Ground state of 15 particles with the inverse-cube repulsion 1/r³ on a sphere under gravity

15 identical classical particles lie on the sphere ρ² + z² = 1, each with the energy U = 5(1 + z) (ρ is the distance from the z axis). Each of the 105 pairs adds v = 1/r³, with r the straight-line distance. Enclose the lowest energy E₀ over all configurations.

Bounds are rounded outwards (lower ones down, upper ones up). Gaps come from the printed bounds.

The tangent in r² at r = 1.46 gives v ≥ 0.8033 − 0.22612r² (rounded outwards). All points lie in a ball of squared radius 1, so Σ_pairs r² ≤ 225, while U ≥ 0, and E₀ ≥ 33.4.

The best of 600 numerical descents (point group Cs), with its particles grouped by place on the meridian, and with distances and energies from the unrounded positions:
particles | ρ | z | azimuths φ (°) | nearest r | ΣU | Σv within
4 | 0.78 to 0.8 | 0.6 to 0.63 | 0 97 170 266 | 0.93 to 1 | 32.295 | 3.574
3 | 0.999 | −0.06 to 0.01 | 51 216 313 | 0.83 to 0.84 | 14.783 | 0.717
4 | 0.93 to 0.95 | −0.36 to −0.31 | 0 105 161 266 | 0.81 to 0.85 | 13.341 | 2.723
2 | 0.652 | −0.758 | 50 217 | 0.758 | 2.420 | 0.459
2 | 0.44 to 0.47 | −0.9 to −0.88 | 133 313 | 0.76 to 0.85 | 1.093 | 1.334
Pairs between rows add 7.484 (1 with 2), 7.323 (1 with 3), 1.776 (1 with 4), 1.553 (1 with 5), 9.600 (2 with 3), 4.368 (2 with 4), 2.697 (2 with 5), 7.543 (3 with 4), 7.662 (3 with 5), 7.805 (4 with 5). The total, verified and rounded up, gives E₀ ≤ 130.55.

Let K(x, x′) = Σ_m K_m(s, s′) cos m(φ − φ′), s being the place on the meridian. If each K_m is a positive semidefinite form in a few functions of s, then Σ_ij K, with i = j included, is a sum of squares. Subtracting it and sharing the one-body terms among the pairs gives E₀ ≥ 105 min [v − 2K(x, x′) + W(x) + W(x′)] with W = [U − K(x, x)]/14. With functions adapted to the trial configuration above, a semidefinite program picks K at sampled positions, and the minimum is then bounded rigorously on small cells that cover all positions. Its dual, the relaxed optimum, is a pair distribution that no configuration need have. The table gives its (uncertified) particle count and mean z in zones cut midway between the rows above. Gaps are relative to 15a|v′(a)| = 75.4, with a = 0.842 the median nearest distance.
functions for m = 0, 1, … | relaxed optimum | lower bound | gap | seconds
4 2 1 | 1.78 at 0.59, 2.79 at 0.04, 4.78 at −0.37, 3.81 at −0.76, 1.84 at −0.92 | 105.3 | 33% | 5.7
6 3 2 1 | 2.78 at 0.56, 4.03 at 0.06, 0.79 at −0.4, 7.29 at −0.71, 0.11 at −0.94 | 119.0 | 15% | 5.1
7 5 4 3 2 1 | 3.79 at 0.58, 2.94 at 0.06, 4.13 at −0.38, 2.6 at −0.74, 1.54 at −0.92 | 128.60 | 2.6% | 5.6
10 8 6 5 5 4 3 1 | 3.79 at 0.6, 3.62 at 0.04, 3.56 at −0.39, 2.41 at −0.73, 1.62 at −0.91 | 129.76 | 1.0% | 5.5
13 11 9 8 8 7 6 5 4 2 1 1 | 3.66 at 0.61, 3.64 at 0.05, 3.64 at −0.38, 2.36 at −0.72, 1.7 at −0.92 | 129.88 | 0.89% | 9.8

A harmonic costs nothing on a thin ring where its own sum vanishes. On the trial's first row of 4, the unrounded angles give Σ_ij cos m(φ − φ′) = 0.05, 0.2, 0.73, 13.37, 0.66, 1.36, 4.59, 7.47, 0.57, 1.91, 10.6 for m = 1 to 11. Of the best kernel's gap of 0.67 (with shares from unrounded values), 30% is the trial's Σ_ij K, led by m = 1 (10%), m = 3 (10%) and m = 2 (4%). Passing from sampled positions to whole cells loses 12%, and the rest is pairs above the minimum.

The number n of particles with z > cos(13π/32) ≈ 0.29 is 4 in the trial and 3.83 in the best kernel's relaxed optimum. Adding up the table's zones by their means would give 3.66, but the cut runs through a zone. Once n is fixed, pairs with two, one or no particles there can have separate minima. For n = 4 a new kernel gives 6 × 1.23762 + 44 × 1.23731 + 55 × 1.23696 ≥ 129.90. One more kernel is made for n = 0 to 3 together and one for n = 5 to 15 together (27 s in all), and each n takes the best bound from any kernel, the earlier ones included:
n | E, at least
0 to 2 | 129.89
3 to 5 | 129.90
6 | 129.92
7 | 129.93
8 | 129.95
9 | 129.96
10 | 129.98
11 | 129.99
12 | 130.01
13 | 130.03
14 | 130.04
15 | 130.06
No value of n is ruled out. In all, 129.89 ≤ E₀ ≤ 130.55, a gap of 0.88% against the tangent's 129%.